Density-matrix bounds for H₂NSeH as the orbital space grows

The model geometry is Cs, with these bond lengths in Å: N–Se 1.85; N–H1, N–H2 1.01; Se–H3 1.48. Angles: H1–N–Se 111°, H3–Se–N 96°. Dihedral: H1–N–Se–H3 118°. H(M) is the Coulomb Hamiltonian of 10 electrons in the 5 highest filled orbitals of restricted Hartree–Fock/cc-pVDZ and the first M − 5 of their MP2 natural virtual orbitals, with 17 inner orbitals (13 a′, 4 a″) kept full. This finite model is defined by its integrals in double precision, and its lower bounds say nothing about the continuum.

Orbitals (Cs labels; main atomic weights; outer means beyond the valence shells):
1 (a″): σ(N–H); N 2p 60%, H1/H2 1s 36%
2 (a′): σ(N–Se, Se–H3); N 2p 37%, Se 4p 35%
3 (a′): π(N–Se); N 2p 39%, Se 4p 39%
4 (a′): π*(N–Se); N 2p 58%, Se 4p 23%
5 (a″): Se 4p
6 (a′): σ*(N–Se); Se 4p 51%, N 2p 31%
7 (a′): σ*(Se–H3); Se 4p 28%, H3 1s 28%, non-valence 31%
8 (a″): σ*(N–H); H1/H2 1s 58%, N 2p 36%
9 (a′): outer N p
10 (a″), 11 (a″): outer Se d

E(M) is its lowest singlet eigenvalue, in millihartree (mEh) from the Hartree–Fock determinant Φ, at −2455.9838 hartree. How tight are the lower bounds at M = 6, 7, 8, 9, 10 and 11, and does a bound for one space hold in the next?

Energy bounds are rounded outwards (lower ones down, upper ones up), and the tabulated MP2, CCSD and CCSD(T) energies towards E. The gaps and percentages that follow come from the printed numbers, and are rounded up where marked ≤.

⟨H⟩ is linear in the one- and two-electron density matrices (the moments), so its minimum under conditions that every state obeys is a lower bound, here certified in interval arithmetic. The minimizing moments are called the optimum. With annihilators a, occupations n = a†a and their total N, ⟨B†B⟩ ≥ 0 for any linear combination B of monomials aa (D), a†a† (Q) or a†a (G). For aaa (T1) or a†aa (T2), the three-electron terms cancel in ⟨B†B + BB†⟩ ≥ 0. The moments are spin-invariant, and obey the sum rules ⟨X(N − 10)⟩ = ⟨XS_z⟩ = 0 for X = 1 or a†a.

The MP2 occupations of orbitals 6 to 11 are 0.028, 0.020, 0.016, 0.014, 0.011, 0.010. Full CI gives the trial states Ψ, which are numerically exact.
M | determinants | totally symmetric singlet functions | distinct moments | E ≤
6 | C(6,5)² = 36 | 13 | 204 | −15.1855
7 | C(7,5)² = 441 | 106 | 365 | −29.9234
8 | C(8,5)² = 3,136 | 606 | 583 | −51.8999
9 | C(9,5)² = 15,876 | 2,688 | 918 | −75.883
10 | C(10,5)² = 63,504 | 9,772 | 1,358 | −87.52
11 | C(11,5)² = 213,444 | 30,592 | 1,957 | −101.71

Lower bounds, each with its gap over the correlation energy −E(M) and its seconds (– was not run):
M | DQ | DQG | DQG+T1 | DQG+T1+T2
6 | −15.1856 (≤ 0.00066%, 0.03) | −15.1856 (≤ 0.00066%, 0.06) | −15.1856 (≤ 0.00066%, 0.1) | −15.1856 (≤ 0.00066%, 0.5)
7 | −72.0 (141%, 0.07) | −31.214 (4.3%, 0.2) | −30.820 (3.0%, 0.3) | −29.9434 (0.067%, 2.2)
8 | −258 (397%, 0.2) | −56.99 (9.8%, 0.3) | −54.76 (5.5%, 0.7) | −52.0483 (0.29%, 5.8)
9 | −540 (612%, 0.5) | −82.82 (9.1%, 0.8) | −79.12 (4.3%, 2.0) | −76.113 (0.30%, 18)
10 | −944 (979%, 1.6) | −104.40 (19%, 2.1) | −93.92 (7.3%, 4.5) | –
11 | −1205 (1085%, 2.9) | −123.5 (21%, 4.2) | −110.74 (8.9%, 9.1) | –
At M = 6 there are only two holes, for which Q is exact.

At M = 7 (moments are uncertified), the DQG optimum violates T2, for example on orbitals 2 [σ(N–Se, Se–H3)], 4 [π*(N–Se)], 6 [σ*(N–Se)] and 7 [σ*(Se–H3)]. Take B₁ = a†₂↓a₇↑a₄↑, B₂ = a†₂↓a₆↑a₄↑ and B₃ = a†₄↓a₆↑a₂↑, with {B₁†, B₃} = 0 (braces are anticommutators).
rounded mean of | Ψ | DQG
{B₁†, B₁} = (1−n₂↓)n₄↑n₇↑ + n₂↓(1−n₄↑)(1−n₇↑) = n₂↓ − n₂↓n₄↑ − n₂↓n₇↑ + n₄↑n₇↑ | 0.005396 | 0.005599
{B₂†, B₂} = (1−n₂↓)n₄↑n₆↑ + n₂↓(1−n₄↑)(1−n₆↑) | 0.005612 | 0.005563
{B₃†, B₃} = n₂↑(1−n₄↓)n₆↑ + (1−n₂↑)n₄↓(1−n₆↑) | 0.004726 | 0.005369
{B₁†, B₂} = [(1−n₂↓)n₄↑ − n₂↓(1−n₄↑)]a†₇↑a₆↑ = −(n₂↓ − n₄↑)a†₇↑a₆↑ | −0.002167 | −0.002461
{B₂†, B₃} = −[n₆↑ + (1−n₆↑)]a†₄↑a†₄↓a₂↓a₂↑ = −a†₄↑a†₄↓a₂↓a₂↑ | −0.004180 | −0.004992
For B = B₁ + 2B₂ + 2B₃, the last column gives ⟨B†B + BB†⟩ = 0.005599 + 4×0.005563 + 4×0.005369 − 4×0.002461 − 8×0.004992 = −0.000453, against 0.004640 in Ψ. Alone, this 3×3 block gains next to nothing.

At M = 8, the DQG optimum violates T1, for example on orbitals 1 [σ(N–H)], 3 [π(N–Se)], 4 [π*(N–Se)] and 8 [σ*(N–H)]. Take B₁ = a₈↑a₃↑a₁↑ and B₂ = a₈↑a₄↑a₁↑.
rounded mean of | Ψ | DQG
{B₁†, B₁} = n₁↑n₃↑n₈↑ + (1−n₁↑)(1−n₃↑)(1−n₈↑) = 1 − n₁↑ − n₃↑ − n₈↑ + n₁↑n₃↑ + n₁↑n₈↑ + n₃↑n₈↑ | 0.0008 | 0.0006
{B₂†, B₂} = n₁↑n₄↑n₈↑ + (1−n₁↑)(1−n₄↑)(1−n₈↑) | 0.0008 | 0.0002
{B₁†, B₂} = [n₁↑n₈↑ − (1−n₁↑)(1−n₈↑)]a†₃↑a₄↑ = −(1 − n₁↑ − n₈↑)a†₃↑a₄↑ | 0.0003 | 0.0009
In the last column the cross term's size exceeds the Cauchy–Schwarz limit √(0.0006×0.0002) = 0.0003. For B = B₁ − B₂, ⟨B†B + BB†⟩ = 0.0006 + 0.0002 − 2×0.0009 = −0.0010, against 0.0010 in Ψ. Alone, this 2×2 block gives E ≥ −56.93, closing 1.2% of the gap.

At M = 8, the DQG optimum violates T2, for example on orbitals 1 [σ(N–H)] and 8 [σ*(N–H)]. For B = a†₈↓a₈↑a₁↑, {B†, B} = n₁↑n₈↑(1−n₈↓) + (1−n₁↑)(1−n₈↑)n₈↓ = n₈↓ + n₁↑n₈↑ − n₁↑n₈↓ − n₈↑n₈↓ has the mean 0.0004 in Ψ, but −0.0004 in that optimum. Alone, this inequality gives E ≥ −56.96, closing 0.6% of the gap.

At M = 10, the DQG optimum violates T1, for example on orbitals 2 [σ(N–Se, Se–H3)], 4 [π*(N–Se)], 6 [σ*(N–Se)] and 10 [outer Se d]. Take B₁ = a₁₀↑a₆↑a₄↑ and B₂ = a₁₀↑a₆↑a₂↑.
rounded mean of | Ψ | DQG
{B₁†, B₁} = n₄↑n₆↑n₁₀↑ + (1−n₄↑)(1−n₆↑)(1−n₁₀↑) = 1 − n₄↑ − n₆↑ − n₁₀↑ + n₄↑n₆↑ + n₄↑n₁₀↑ + n₆↑n₁₀↑ | 0.0071 | 0.0062
{B₂†, B₂} = n₂↑n₆↑n₁₀↑ + (1−n₂↑)(1−n₆↑)(1−n₁₀↑) | 0.0040 | 0.0031
{B₁†, B₂} = [n₆↑n₁₀↑ − (1−n₆↑)(1−n₁₀↑)]a†₄↑a₂↑ = −(1 − n₆↑ − n₁₀↑)a†₄↑a₂↑ | −0.0045 | −0.0057
In the last column the cross term's size exceeds the Cauchy–Schwarz limit √(0.0062×0.0031) = 0.0044. For B = B₁ + B₂, ⟨B†B + BB†⟩ = 0.0062 + 0.0031 − 2×0.0057 = −0.0021, against 0.0021 in Ψ. Alone, this 2×2 block gives E ≥ −104.29, closing 0.7% of the gap.

The best bounds enclose the fall in E at each step. The last two columns name the first trial state that lies below the smaller space's lower bound.
step | at least | at most | undercuts DQG | undercuts DQ
6 → 7 | −15.1856 − (−29.9234) = 14.7378 | −15.1855 − (−29.9434) = 14.7579 | M = 7 | M = 7
7 → 8 | −29.9434 − (−51.8999) = 21.9565 | −29.9234 − (−52.0483) = 22.1249 | M = 8 | M = 9
8 → 9 | −52.0483 − (−75.883) = 23.8347 | −51.8999 − (−76.113) = 24.2131 | M = 9 | none here
9 → 10 | −76.113 − (−87.52) = 11.407 | −75.883 − (−93.92) = 18.037 | M = 10 | none here
10 → 11 | −93.92 − (−101.71) = 7.79 | −87.52 − (−110.74) = 23.22 | none here | none here
So a bound does not carry over: the best one for M = 6, 7, 8, 9 or 10 is provably false in the next space.

Floating-point approximations, and the side of E(M) on which the bounds put them:
M | MP2 | CCSD | CCSD(T)
6 | −10.1 above | −15.1856 undecided | −15.1856 undecided
7 | −22.2 above | −29.64 above | −29.872 above
8 | −42.4 above | −51.44 above | −51.789 above
9 | −64.5 above | −75.43 above | −75.66 above
10 | −75.7 above | −86.87 above | −87.25 above
11 | −88.7 above | −100.92 above | −101.40 above
With all 34 virtual orbitals, MP2 gives −192.9.